The monomer–dimer gas on the stacked triangular lattice with two types of bond

The infinite stacked triangular lattice has a site at each integer (r₁,r₂,r₃). Sites that differ by (1,0,0), (0,1,0) or (1,−1,0) share a bond of type 1, and those that differ by (0,0,1) share a bond of type 2. Dimers cover bonds, no two sharing a site, with activity 2z on type 1 and z on type 2, where z = 1/4. Bound the pressure p = lim (ln Z)/N per site.

Bounds are rounded outwards (lower ones down, upper ones up). Gaps and percentages come from the printed numbers.

By Heilmann–Lieb the matching polynomial's roots are real, with squares x ≤ 4×13 = 52, as a path continues along bonds of total weight at most 13. So p is the mean of g(x) = ½ ln(1 + (1/4)x), whose derivatives alternate in sign. By Godsil, ⟨xᵏ⟩ counts closed walks of length 2k on the tree of self-avoiding paths, each outward step weighted by its activity over z.

From any site, the paths of 1, 2, … steps weigh 14, 170, 1970, 22514, 255410, and the closed walks of 2, 4, … steps 14, 14² + 6×2×12 + 2×13 = 366, 14³ + 2×14×170 + 6×2×12² + 2×13² + 1970 = 11540, then 398854 and 14562204.
With two rings of 3 bonds per cell, of total weight 16, the mean first departs from that on the tree of all non-reversing paths at k = 3: 11636 − 6×16 = 11540.

For k = 0, 1, …, the moments mₖ = ⟨xᵏ⟩ begin 1, 14, 366, 11540, 398854, 14562204, 551445420, 21434910504. The means of (52 − x)xᵏ begin 38, 362, 7492, 201226, 6178204, 205789188.

A Gauss, Radau or Lobatto rule replaces the spectrum by a few weighted nodes with the same moments up to order K, fixing none, one or both ends of x's range as nodes. The others are the roots of a polynomial that is orthogonal under the weight which vanishes at those ends. The rule integrates a Hermite interpolant of g, whose remainder has one sign, so rules with a node at 0 give lower bounds and the others upper bounds.
K = 1: Lobatto gives (19/26) g(0) + (7/26) g(52), so p ≥ 0.355.
   Gauss gives g(14), so p ≤ 0.753.
K = 2: Radau gives (85/183) g(0) + (98/183) g(183/7), so p ≥ 0.540.
   Radau gives (722/807) g(181/19) + (85/807) g(52) ≈ 0.545 + 0.139, so p ≤ 0.684.
K = 3: Lobatto gives 0.3944 g(0) + 0.5588 g(3746/181) + 0.04684 g(52) ≈ 0 + 0.5086 + 0.0618, so p ≥ 0.570.
   Gauss, from the roots of 85x² − 3208x + 13802, gives 0.6750 g(4.952) + 0.3250 g(32.79) ≈ 0.272 + 0.361, so p ≤ 0.633.
K = 4: Radau, from the roots of 6901x² − 340079x + 3202241, gives 0.3019 g(0) + 0.4828 g(12.68) + 0.2153 g(36.60) ≈ 0 + 0.345 + 0.249, so p ≥ 0.594.
   Radau, from the roots of 38413x² − 1233621x + 4178437, gives 0.6057 g(3.848) + 0.3723 g(28.27) + 0.02203 g(52) ≈ 0.204 + 0.389 + 0.029, so p ≤ 0.622.
K = 5: Lobatto, from the roots of x² − 43.61x + 346.7, gives 0.2707 g(0) + 0.4574 g(10.46) + 0.2613 g(33.15) + 0.01062 g(52) ≈ 0 + 0.294 + 0.291 + 0.014, so p ≥ 0.599.
   Gauss, from the roots of 966901x³ − 58769394x² + 868380153x − 1805761478, gives 0.4931 g(2.478) + 0.35540 g(19.344) + 0.15152 g(38.959) ≈ 0.1189 + 0.3135 + 0.1799, so p ≤ 0.613.

Gaps are relative to the last row's midpoint, p ≈ 0.606.
K | p ≥ | p ≤ | gap/p
6 | 0.6037 | 0.6100 | 1.0%
7 | 0.6047 | 0.6079 | 0.53%
8 | 0.6058 | 0.6074 | 0.26%
9 | 0.60607 | 0.60685 | 0.13%
These rules and 9 exact moments took 1 s. The Mayer series begins 7/4 − 183/32 + 2885/96 − 199427/1024 ≈ −168.7, with growing terms. Over a range of z, K = 8 gives:
z | p ≥ | p ≤
1/16 | 0.269636 | 0.269648
1/8 | 0.41763 | 0.41782
1/4 | 0.6058 | 0.6074
1/2 | 0.8283 | 0.8357
1 | 1.076 | 1.099
5/2 | 1.428 | 1.491

The covered share of the sites is ρ = ⟨zx/(1 + zx)⟩. Its derivatives in x alternate too, and the rules without the top node are Padé approximants. These are the first few.
ρ ≤ 14z/(1 + 14z) ≤ 0.7778
ρ ≥ 98z/(7 + 183z) ≥ 0.4644
ρ ≤ (1190z + 13802z²)/(85 + 3208z + 13802z²) ≤ 0.6631
ρ ≥ (96614z + 2235340z²)/(6901 + 340079z + 3202241z²) ≥ 0.5610
K = 9 gives 0.5975 ≤ ρ ≤ 0.6021. The Bethe approximation, which ignores rings, gives p ≈ 0.6079, and that lies 0.17% of p above the upper bound.